A lower bound worked in full for H₂CCHBO with C1–C2 at 2.7 Å, (4e, 4o)

The model geometry is planar Cs, with these bond lengths in Å: B–O 1.21; B–C1 1.53; C1–C2 1.34; C1–H1 1.09; C2–H2 1.09; C2–H3 1.09. Angles: O–B–C1 180°, B–C1–C2 122°, H1–C1–C2 119°, H2–C2–C1 122°, H3–C2–C1 122°. Dihedral: B–C1–C2–H2 0°. From there C1–C2 is set to 2.7 Å, the pieces moving rigidly. H is the Coulomb Hamiltonian of 4 electrons in the 4 natural orbitals of a ¹A′ CASSCF/cc-pVDZ solution, with 12 inner orbitals (11 a′, 1 a″) kept full.

Orbitals (Cs labels; main atomic weights):
1 (a′): σ(C1–C2); C1 2p 40%, C2 2p 37%
2 (a″): π(C1–C2); C2 2p 48%, C1 2p 46%
3 (a″): π*(C1–C2); C2 2p 51%, C1 2p 44%
4 (a′): σ*(C1–C2); C2 2p 38%, C1 2p 35%

With E_pq = Σ_σ a†_pσ a_qσ, and leaving out the constant energy of the nuclei and inner orbitals, H = Σ h_pq E_pq + ½ Σ (pq|rs)(E_pq E_rs − δ_qr E_ps). The integrals below, rounded to whole millihartrees (mEh), define this finite model, whose lower bounds say nothing about the continuum. Those not related to them by permutation symmetry are zero.
h₁₁ = −1515, h₂₂ = −1298, h₃₃ = −1279, h₄₄ = −1401, h₁₄ = 7, h₂₃ = −14
(11|11) = 434, (22|22) = 356, (33|33) = 370, (44|44) = 454, (11|22) = 351, (11|33) = 353, (11|44) = 437, (22|33) = 362, (22|44) = 364, (33|44) = 369
(12|12) = 24, (13|13) = 18, (14|14) = 179, (23|23) = 181, (24|24) = 22, (34|34) = 25
(11|14) = −2, (11|23) = −1, (12|13) = −1, (12|24) = 1, (12|34) = −24, (13|24) = −20, (13|34) = 2, (14|22) = 1, (14|23) = −147, (14|33) = 6, (14|44) = 6, (22|23) = −3, (23|33) = −10, (23|44) = −8, (24|34) = −2

Enclose its lowest singlet energy E by a trial state and a certificate short enough to check.

Energy bounds are rounded outwards (lower ones down, upper ones up), and floors on eigenvalues and the certificate's constant are rounded down. Gaps come from the printed energies.

The determinant Φ with occupations |2200⟩ has E₀ = 2h₁₁ + 2h₂₂ + (11|11) + (22|22) + 4(11|22) − 2(12|12) = −3480. These orthogonal functions have its spin:
E₃₂²Φ/2, with coupling to Φ (23|23) = 181, lies −2h₂₂ + 2h₃₃ − (22|22) + (33|33) − 4(11|22) + 4(11|33) + 2(12|12) − 2(13|13) = 72 above it
E₄₁²Φ/2, with coupling to Φ (14|14) = 179, lies −2h₁₁ + 2h₄₄ − (11|11) + (44|44) − 4(11|22) + 4(22|44) + 2(12|12) − 2(24|24) = 304 above it
E₃₁²E₄₂²Φ/4, with coupling to Φ 0
E₃₁E₄₂Φ, with squared norm 4 and coupling to Φ 4(13|24) − 2(14|23) = 214
On Φ and these, H − E₀ has the lower triangle [0; 181, 72; 179, 0, 304; 0, 179, 181, 370; 214, 342, 342, 214, 234]. The coefficients 1, −1.02, −0.58, 0.4, 0.21 give E ≤ −3480 − 664.2262/2.7132 ≤ −3724.81. Full CI, which is numerically exact, gives E ≤ −3742.462, so the correlation energy E₀ − E is 262.462 mEh.

On 4 electrons, H is a sum over pairs of K = (h + h′)/3 + v, where h and h′ act on the pair's two electrons and v is their repulsion. A singlet has on average 3 singlet and 3 triplet pairs. Each costs at least K's lowest eigenvalue for its spin (the D condition). The normalized pair 11 has 2×(−1515)/3 + 434 = −576.0, and 12 has (−1515 − 1298)/3 + 351 ± 24. Here are K's blocks, as rounded lower triangles, each with a floor on its eigenvalues that was proved by exact elimination.
Singlet 11, 14, 22, 23, 33, 44: [−576.0; 0.5, −356.0; 24.0, 1.4, −509.3; −1.4, −44.0, −10.8, −316.0; 18.0, 2.8, 181.0, −20.7, −482.7; 179.0, 11.8, 22.0, −2.8, 25.0, −480.0] ≥ −714.2
Singlet 12, 13, 24, 34: [−562.7; −6.7, −560.3; 4.3, −171.0, −513.7; −167.0, 10.3, −14.7, −499.3] ≥ −710.5
Triplet 12, 13, 24, 34: [−610.7; −4.7, −596.3; −2.3, 123.0, −557.7; 127.0, −6.3, −10.7, −549.3] ≥ −711.6
Triplet 14, 23: [−714.0; −4.0, −678.0] ≥ −714.5
So E ≥ −3×714.2 − 3×714.5 = −4286.1, a gap of 207% of the correlation energy.

Holes give the Q condition. The full shell has the Fock elements F₁₁ = −1515 + 434 + 2×351 − 24 + 2×353 − 18 + 2×437 − 179 = 980, F₂₂ = −1298 + 356 + 2×351 − 24 + 2×362 − 181 + 2×364 − 22 = 985, F₃₃ = −1279 + 370 + 2×353 − 18 + 2×362 − 181 + 2×369 − 25 = 1035, F₄₄ = −1401 + 454 + 2×437 − 179 + 2×364 − 22 + 2×369 − 25 = 1167, F₁₄ = 22 and F₂₃ = −42, and the energy tr(h + F) = −1326. Its 4 holes have −F for h and the same repulsion, and form 3 singlet and 3 triplet pairs.
Singlet 11, 14, 22, 23, 33, 44: [−219.3; −13.2, −99.7; 24.0, 1.4, −300.7; −1.4, −44.0, 15.6, −130.3; 18.0, 2.8, 181.0, 5.7, −320.0; 179.0, −1.9, 22.0, −2.8, 25.0, −324.0] ≥ −492.4
Singlet 12, 13, 24, 34: [−280.0; 12.0, −300.7; −5.3, −171.0, −331.3; −167.0, 0.7, 4.0, −340.0] ≥ −490.4
Triplet 12, 13, 24, 34: [−328.0; 14.0, −336.7; 7.3, 123.0, −375.3; 127.0, 3.3, 8.0, −390.0] ≥ −492.2
Triplet 14, 23: [−457.7; −4.0, −492.3] ≥ −492.8
So E ≥ −1326 − 3×492.4 − 3×492.8 = −4281.6, a gap of 205%.

Subtracting squares first does better. Let γ_pq = ⟨E_pq⟩ and Γ_pq,rs = Σ_στ ⟨a†_pσ a†_qτ a_sτ a_rσ⟩ = Γ_qp,sr = Γ_rs,pq in a real state, so that ⟨H⟩ = Σ h_pq γ_pq + ½ Σ (pr|qs) Γ_pq,rs. ‖B‖² is ⟨B†B⟩ summed over any spin components, and P†_pq = a†_p↑a†_q↓ + a†_q↑a†_p↓ (one term if p = q).
s₁ = ‖E₁₄ − 0.75E₂₃ − 0.72E₃₂ + 0.53E₄₁‖² = 0.2809γ₁₁ + 0.5184γ₂₂ + 0.5625γ₃₃ + γ₄₄ + 1.2809Γ₁₄,₄₁ + 1.0809Γ₂₃,₃₂ + 1.06Γ₁₁,₄₄ − 2.235Γ₁₂,₄₃ − 2.2632Γ₁₃,₄₂ + 1.08Γ₂₂,₃₃
s₂ = ‖E₄₃ − 0.99E₁₂ − 0.85E₁₃ + 0.51E₄₂‖² = 1.2402γ₂₂ + 1.7225γ₃₃ + 2.703γ₂₃ + 0.9801Γ₁₂,₂₁ + 0.7225Γ₁₃,₃₁ + 0.2601Γ₂₄,₄₂ + Γ₃₄,₄₃ − 1.0098Γ₁₂,₂₄ + 1.683Γ₁₂,₃₁ − 0.867Γ₁₂,₃₄ − 1.98Γ₁₃,₂₄ − 1.7Γ₁₃,₃₄ + 1.02Γ₂₄,₄₃
s₃ = ‖P†₁₁ + 0.46P†₄₄ + 0.24P†₂₂‖² = 1.2692 − γ₁₁ − 0.0576γ₂₂ − 0.2116γ₄₄ + 0.5Γ₁₁,₁₁ + 0.0288Γ₂₂,₂₂ + 0.1058Γ₄₄,₄₄ + 0.24Γ₁₁,₂₂ + 0.46Γ₁₁,₄₄ + 0.1104Γ₂₂,₄₄
s₄ = ‖E₁₃ − 0.77E₁₂ − 0.46E₄₂ + 0.32E₄₃‖² = 0.8045γ₂₂ + 1.1024γ₃₃ − 1.8344γ₂₃ + 0.5929Γ₁₂,₂₁ + Γ₁₃,₃₁ + 0.2116Γ₂₄,₄₂ + 0.1024Γ₃₄,₄₃ + 0.7084Γ₁₂,₂₄ − 1.54Γ₁₂,₃₁ − 0.92Γ₁₂,₃₄ − 0.4928Γ₁₃,₂₄ + 0.64Γ₁₃,₃₄ − 0.2944Γ₂₄,₄₃
s₅ = ‖P†₂₃ + 0.27P†₂₂ + 0.24P†₃₃‖² = 2.1305 − 1.0729γ₂₂ − 1.0576γ₃₃ − 1.02γ₂₃ + 0.03645Γ₂₂,₂₂ + Γ₂₃,₂₃ + Γ₂₃,₃₂ + 0.0288Γ₃₃,₃₃ + 0.54Γ₂₂,₂₃ + 0.0648Γ₂₂,₃₃ + 0.48Γ₂₃,₃₃

In ⟨H⟩ − 124s₁ − 13s₂ − 27.9s₃ − 10s₄ − 0.1s₅, these coefficients change:
constant: −1.2692×27.9 − 2.1305×0.1 ≥ −35.63
γ₁₁: −1515 − 0.2809×124 + 27.9 ≈ −1521.93
γ₂₂: −1298 − 0.5184×124 − 1.2402×13 + 0.0576×27.9 − 0.8045×10 + 1.0729×0.1 ≈ −1384.73
γ₃₃: −1279 − 0.5625×124 − 1.7225×13 − 1.1024×10 + 1.0576×0.1 ≈ −1382.06
γ₄₄: −1401 − 124 + 0.2116×27.9 ≈ −1519.1
γ₂₃: −28 − 2.703×13 + 1.8344×10 + 1.02×0.1 ≈ −44.69
Γ₁₁,₁₁: 217 − 0.5×27.9 = 203.05
Γ₁₂,₂₁: 24 − 0.9801×13 − 0.5929×10 ≈ 5.33
Γ₁₃,₃₁: 18 − 0.7225×13 − 10 ≈ −1.39
Γ₁₄,₄₁: 179 − 1.2809×124 ≈ 20.17
Γ₂₂,₂₂: 178 − 0.0288×27.9 − 0.03645×0.1 ≈ 177.19
Γ₂₃,₂₃: 362 − 0.1 = 361.9
Γ₂₃,₃₂: 181 − 1.0809×124 − 0.1 ≈ 46.87
Γ₂₄,₄₂: 22 − 0.2601×13 − 0.2116×10 ≈ 16.5
Γ₃₃,₃₃: 185 − 0.0288×0.1 ≈ 185
Γ₃₄,₄₃: 25 − 13 − 0.1024×10 ≈ 10.98
Γ₄₄,₄₄: 227 − 0.1058×27.9 ≈ 224.05
Γ₁₁,₂₂: 24 − 0.24×27.9 ≈ 17.3
Γ₁₁,₄₄: 179 − 1.06×124 − 0.46×27.9 ≈ 34.73
Γ₁₂,₂₄: 2 + 1.0098×13 − 0.7084×10 ≈ 8.04
Γ₁₂,₃₁: −2 − 1.683×13 + 1.54×10 ≈ −8.48
Γ₁₂,₃₄: −40 + 0.867×13 + 0.92×10 ≈ −19.53
Γ₁₂,₄₃: −294 + 2.235×124 = −16.86
Γ₁₃,₂₄: −48 + 1.98×13 + 0.4928×10 ≈ −17.33
Γ₁₃,₃₄: 4 + 1.7×13 − 0.64×10 = 19.7
Γ₁₃,₄₂: −294 + 2.2632×124 ≈ −13.36
Γ₂₂,₂₃: −6 − 0.54×0.1 ≈ −6.05
Γ₂₂,₃₃: 181 − 1.08×124 − 0.0648×0.1 ≈ 47.07
Γ₂₂,₄₄: 22 − 0.1104×27.9 ≈ 18.92
Γ₂₃,₃₃: −20 − 0.48×0.1 ≈ −20.05
Γ₂₄,₄₃: −4 − 1.02×13 + 0.2944×10 ≈ −14.32
Sharing each, unrounded, among its equal moments gives new integrals, and a new K.
Singlet 11, 14, 22, 23, 33, 44: [−608.52; 0.47, −556.51; 17.30, 1.41, −568.77; −1.41, −44.00, −14.82, −513.50; 18.00, 2.83, 47.07, −24.71, −551.38; 34.73, 11.79, 18.92, −2.83, 25.00, −564.63] ≥ −628.76
Singlet 12, 13, 24, 34: [−612.56; −12.69, −616.39; 7.36, −15.35, −587.44; −18.19, 18.18, −22.61, −587.08] ≥ −628.76
Triplet 12, 13, 24, 34: [−623.22; −4.21, −613.60; 0.69, −1.98, −620.45; −1.33, 1.52, −8.29, −609.03] ≥ −625.23
Triplet 14, 23: [−596.84; −4.00, −607.23] ≥ −608.60
So E ≥ −35.63 − 3×628.76 − 3×625.23 = −3797.60, a gap of 21%, and with the short trial state −3797.60 ≤ E ≤ −3724.81.

What each square buys, with the weights optimized afresh each time:
square | E ≥ with those up to it | E ≥ with all but it
s₁ | −3850.4 | −4273
s₂ | −3817.6 | −3838.7
s₃ | −3809.1 | −3811.1
s₄ | −3796.5 | −3809.1
s₅ | −3796.5 | −3796.5

A semidefinite program over all squares of aa, a†a† and a†a (DQG) certifies −3746.47 (a gap of 1.5%, in 0.02 s). Adding T1 and T2′, the sums of two squares of cubic operators whose three-electron terms cancel, gives −3742.663 (a gap of 0.077%, in 0.04 s).